Bounds on the charge gap of a triakis tetrahedron in the Hubbard model

The eight sites have one orbital each, and the 18 bonds are 1–2–3–4, 1–3, 1–4, 1–5, 1–6, 1–7, 2–4, 2–5, 2–6, 2–8, 3–5, 3–7, 3–8, 4–6, 4–7 and 4–8. The Hamiltonian is H = −t Σ hᵢⱼ + U Σ nᵢ↑nᵢ↓, where hᵢⱼ = Σσ (c†ᵢσ cⱼσ + h.c.) hops along a bond. Here t = 1 and U = 3, so energies are in units of t.

E(N) is the lowest energy of this finite lattice model with N electrons and any spin. We bound Δ = E(9) + E(7) − 2E(8).

Bounds are rounded outwards (lower ones down, upper ones up). Differences and percentages come from the printed numbers.

The one-electron levels are −4.854, −0.618 (three times), 1.618 (three times) and 1.854, so eight free electrons close a shell below a gap of 2.236.

energy | N = 7 | N = 8 | N = 9 | second difference
free electrons | −12.798 | −13.416 | −11.798 | 2.236
least interaction energy | 0 | 0 | 3 | 3
best determinant found (upper bounds) | −8.365 | −7.270 | −4.452 | 1.723
Lanczos vector (upper bounds) | −9.087 | −8.177 | −5.175 | 2.092

The Lanczos vectors have spins 1/2, 0 and 1/2. To prove Δ > 0, lower bounds on E(7) and E(9) must add up to more than 2×(−8.177) = −16.354. For each N we minimize ⟨H⟩ over moments for which ⟨A†B⟩ is a positive semidefinite matrix and ⟨A†(Σnᵢ − N)⟩ = 0, averaging over the 24 permutations of the sites that preserve H, and verify the dual solution in interval arithmetic. For N = 7 and 9 every multiplet has a member with total Sᶻ = ½, so that is fixed too. Rung 0 draws A and B from 1, cᵢσ, nᵢ, nᵢ↑nᵢ↓, cᵢ↑cᵢ↓ and the spins Sᵢ, and each later rung adds a family, all together with adjoints, spin-rotated images and i ↔ j.

rung | added | most moments | seconds | E(7) ≥ | E(8) ≥ | E(9) ≥ | Δ ≥ | Δ ≤
0 | – | 52 | 0.1 | −12.785 | −13.115 | −8.785 | −5.216 | 11.968
1 | nᵢ↓cᵢ↑ on the 8 sites | 72 | 0.1 | −10.091 | −8.890 | −6.222 | 0.041 | 3.518
2 | Sᶻᵢcⱼ↑ + S⁻ᵢcⱼ↓ on the 18 bonds | 185 | 0.4 | −9.667 | −8.382 | −5.640 | 1.047 | 2.502
3 | Sᶻᵢcₖ↑ + S⁻ᵢcₖ↓ on the 10 pairs i, k two bonds apart | 296 | 1.0 | −9.343 | −8.290 | −5.429 | 1.582 | 2.318
4 | nᵢcⱼ↑ on the 18 bonds | 482 | 3.1 | −9.323 | −8.278 | −5.408 | 1.623 | 2.294
5 | c†ⱼ↓cᵢ↑cᵢ↓ on the 18 bonds | 707 | 5.9 | −9.270 | −8.245 | −5.371 | 1.713 | 2.228
6 | c†c and cc on all 28 pairs (the D, Q and G conditions) | 786 | 10 | −9.219 | −8.233 | −5.322 | 1.813 | 2.204

Rung 1 is the first to prove Δ > 0. By the last, eight electrons are favoured over both 7 and 9 for every chemical potential between −8.177 + 9.219 = 1.042 and −5.322 + 8.177 = 2.855. Rung 6 shows that the determinants' 1.723 is too low. The last brackets on the three energies are 0.132, 0.056 and 0.147 wide, which makes that on Δ 0.391 wide, or 19% of the trial states' |Δ|.

Rung 6 gives these bounds when it is told less about the sector.

rung 6 with | E(7) ≥ | E(8) ≥ | E(9) ≥ | Δ ≥ | Δ ≤
no condition on Sᶻ | −9.273 | −8.233 | −5.366 | 1.715 | 2.204
only ⟨Σnᵢ⟩ = N | −9.276 | −8.234 | −5.367 | 1.711 | 2.206

These are some of the last rung's uncertified moments, with the symmetry-averaged trial states' in brackets.

moment | N = 7 | N = 8 | N = 9
⟨n₁⟩ | 0.806 (0.797) | 0.932 (0.930) | 1.070 (1.062)
⟨n₅⟩ | 0.944 (0.953) | 1.068 (1.070) | 1.180 (1.188)
Σ⟨nᵢ↑nᵢ↓⟩ | 0.854 (0.939) | 1.349 (1.401) | 1.760 (1.862)

Around other electron numbers, rung 6 gives:

N | E(N) ≥ | E(N) ≤ | Δ ≥ | trial Δ | Δ ≤
4 | −10.147 | −10.141 | – | – | –
5 | −10.474 | −10.466 | 0.700 | 0.802 | 0.818
6 | −10.085 | −9.989 | 0.285 | 0.425 | 0.617
7 | −9.219 | −9.087 | −0.144 | 0.008 | 0.272
8 | −8.233 | −8.177 | 1.813 | 2.092 | 2.204
9 | −5.322 | −5.175 | −0.125 | 0.109 | 0.403
10 | −2.242 | −2.064 | 0.077 | 0.304 | 0.660
11 | 1.271 | 1.351 | 0.347 | 0.526 | 0.686
12 | 5.291 | 5.292 | – | – | –